Weighted cluster bounds for the spinless t–V model on the honeycomb lattice at n = 1/2

Spinless fermions move on an infinite two-dimensional lattice with sites A and B in each cell. Each cell's bonds, with the far end's cell offset in brackets, are A–B, B–A(1,0), B–A(0,1). Each site has three bonds.

  H = Σ_bonds [−t T_ij + V q_i q_j],

with T_ij = c†_i c_j + h.c. and q_i = n_i − ½. Here t = 1 and V = 4. There are n = 1/2 fermions per site, or 1 per cell, and e is the ground-state energy per site. How well do clusters of 2 to 14 sites bound e from below?

Bounds are rounded outwards (lower ones down, upper ones up). Unless stated otherwise, gaps and percentages come from the printed numbers.

Single bonds. First write H as a sum of two-site operators h.
  3 per cell: h = −T_12 + 4 q_1 q_2. With N = 0 to 2 fermions the lowest levels are 1, −2 and 1.
The minima add, so e ≥ 3 × (−2)/2 = −3.0000.

Upper bounds come from trial states. Uncorrelated sites, filled at random, have energy 0. A Hartree–Fock state (densities that differ by up to 0.91 on equivalent sites) gives e ≤ −1.6796. Separate strips holding 11/12 of the bonds, in matrix-product states of bond dimension 20, give e ≤ −1.6609. A gap is the distance from a lower bound to −1.6796, relative to the energy 1.6796 gained over the uncorrelated sites.

Anderson's clusters. Averaging a ground state over the lattice's symmetries keeps its energy and gives equivalent terms equal means. All sites are equivalent. So if a cluster operator h has the same total coefficient, for each type of term, as one cell of H, then 2e = ⟨h⟩, which is at least the lowest level λ of h over all sectors of particle number. Particle–hole symmetry makes a chemical potential unnecessary. A cluster's means refer to the lowest state of h, or to a mixture if there are several. The table gives the lower bound on e when each total is shared equally, and when the shares are optimized. Sites are named by position, so B10 is site B of cell (1,0).
row | sites | shape | bonds | largest sector | equal weights | optimized | gap | seconds
(a) | A00 B00 A01 | path | 2 | 3 | −2.0491 | −2.0491 | 22% | <0.1
(b) | A00 B00 A01 A10 | star | 3 | 6 | −1.8229 | −1.8229 | 8.5% | <0.1
(c) | A01 B01 A10 B10 A11 | path | 4 | 10 | −1.9817 | −1.9280 | 15% | <0.1
(d) | A00 B00 A01 B01 A10 | tree | 4 | 10 | −1.9166 | −1.7899 | 6.6% | <0.1
(e) | B00 A01 B01 A10 B10 A11 | 6-ring | 6 | 20 | −1.9279 | −1.9279 | 15% | <0.1
(f) | A01 B01 A02 B10 A11 B11 | tree | 5 | 20 | −1.8167 | −1.7530 | 4.4% | <0.1
(g) | A00 B00 A01 B01 A10 B10 A11 | 6-ring, one dangling site | 7 | 35 | −1.8269 | −1.7721 | 5.5% | <0.1
(h) | A01 B01 A02 B02 B10 A11 B11 | tree | 6 | 35 | −1.8767 | −1.7435 | 3.8% | 0.1
(i) | A01 B01 A02 B02 B10 A11 B11 A12 | 6-ring, two dangling sites | 8 | 70 | −1.8349 | −1.7417 | 3.7% | 0.2
(j) | A01 B01 A02 A10 B10 A11 B11 A20 | tree | 7 | 70 | −1.8069 | −1.7245 | 2.7% | <0.1
(k) | A01 B01 A02 B02 B10 A11 B11 A12 A21 | 6-ring, three dangling sites | 9 | 126 | −1.7978 | −1.7161 | 2.2% | 0.2
(l) | B00 A01 B01 A02 B02 A10 B10 A11 B11 A12 | two 6-rings | 11 | 252 | −1.8174 | −1.7294 | 3.0% | 0.2
(m) | A01 B01 A02 B02 B10 A11 B11 A12 B12 A21 | 6-ring, four dangling sites | 10 | 252 | −1.8097 | −1.7087 | 1.7% | 0.4
(n) | A01 B01 A02 B02 A10 B10 A11 B11 A12 A20 B20 A21 | two 6-rings, two dangling sites | 13 | 924 | −1.7774 | −1.7000 | 1.2% | 1
(o) | B02 A11 B11 A12 B12 A13 B20 A21 B21 A22 B22 A31 | 6-ring, six dangling sites | 12 | 924 | −1.7974 | −1.6980 | 1.1% | 0.6
(p) | A01 B01 A02 B02 B10 A11 B11 A12 B12 A20 B20 A21 B21 A22 | three 6-rings, one dangling site | 16 | 3432 | −1.7721 | −1.6934 | 0.82% | 17
(q) | A02 B02 A03 A11 B11 A12 B12 A13 B20 A21 B21 A22 B22 A31 | 6-ring, eight dangling sites | 14 | 3432 | −1.7731 | −1.6909 | 0.67% | 4
With equal weights (c), (d), (e), (g), (h), (i), (l) and (m) each lose to some smaller cluster. Optimized, (f) with 6 sites beats every equal-weight row. At equal size, optimized (f) beats (e), (h) beats (g), (j) beats (i), (m) beats (l), (o) beats (n) and (q) beats (p) despite having fewer bonds.

Number the sites as listed, from 1. Row (c) has bonds 12 25 34 45. Its optimized weights round to
  h = −1.11(T_12 + T_34)/2 − 1.89(T_25 + T_45)/2 + 3.33(q_1 q_2 + q_3 q_4)/2 + 8.67(q_2 q_5 + q_4 q_5)/2.
With 0, 1, 2, … fermions the lowest levels are about 3.00, −2.18, −3.856, −3.856, −2.18, 3.00. The proved minimum gives e ≥ −3.8559/2 ≥ −1.9280.

Row (d) has bonds 12 23 25 34. Its optimized weights round to
  h = −1.97(T_12 + T_25)/2 − 0.62 T_23 − 0.41 T_34 + 5.14(q_1 q_2 + q_2 q_5)/2 + 7.04 q_2 q_3 − 0.18 q_3 q_4.
The levels are about 3.00, −3.580, −3.580, −3.580, −3.580, 3.00. The proved minimum gives e ≥ −3.5797/2 ≥ −1.7899.

Row (f) has bonds 12 23 25 45 56. Its optimized weights round to
  h = −2.51(T_12 + T_23 + T_45 + T_56)/4 − 0.49 T_25 + 4.26(q_1 q_2 + q_2 q_3 + q_4 q_5 + q_5 q_6)/4 + 7.74 q_2 q_5.
The levels are about 3.00, −2.58, −3.28, −3.506, −3.28, −2.58, 3.00. The proved minimum gives e ≥ −3.5059/2 ≥ −1.7530.

Row (k) has bonds 12 23 26 34 48 56 67 78 79. In its certificate, h is the sum over rows of the coefficient times the average of the operators.
operators | equal share | mean at equal shares (uncertified) | optimized coefficient, rounded
T_ij, total −3:
  T_12, T_79 | 2/9 | 0.50 | −0.77
  T_23, T_78 | 2/9 | 0.30 | −0.63
  T_26, T_67 | 2/9 | 0.21 | −0.87
  T_34, T_48 | 2/9 | 0.45 | −0.15
  T_56 | 1/9 | 0.55 | −0.58
q_i q_j, total 12:
  q_1 q_2, q_7 q_9 | 2/9 | −0.23 | 0.93
  q_2 q_3, q_7 q_8 | 2/9 | −0.19 | 2.4
  q_2 q_6, q_6 q_7 | 2/9 | −0.17 | 8.86
  q_3 q_4, q_4 q_8 | 2/9 | −0.21 | −0.05
  q_5 q_6 | 1/9 | −0.24 | −0.14
The levels are about 3.00, −1.67, −3.409, −3.434, −3.432, −3.432, −3.434, −3.409, −1.67, 3.00. The proved minimum gives e ≥ −3.4336/2 = −1.7168. A separate certificate, not shown, has less rounded coefficients, and its own minimum over all particle numbers gives −1.7161. Equal weights let ⟨T_56⟩ exceed ⟨T_26⟩ by 0.34, and the optimum brings both to about 0.30.

Reweighting (k) gains 0.0817, or 69% of its gap at equal weights. By the unrounded bounds of separate runs, reweighting only q_i q_j gives 65% of that gain and only T_ij gives 41%.

The gap 0.0365 of (k) splits among the terms of H by the difference of their uncertified means:
term | coefficient per site | mean in the bound | in the best trial state | part of the gap
T_ij | −1.5 | 0.30310 | 0.22978 | 0.1100
q_i q_j | 6 | −0.21024 | −0.22249 | −0.0735

Result: −1.6909 ≤ e ≤ −1.6796, a gap of 0.67%. The lower bound comes from row (q), by a separate certificate that is not shown.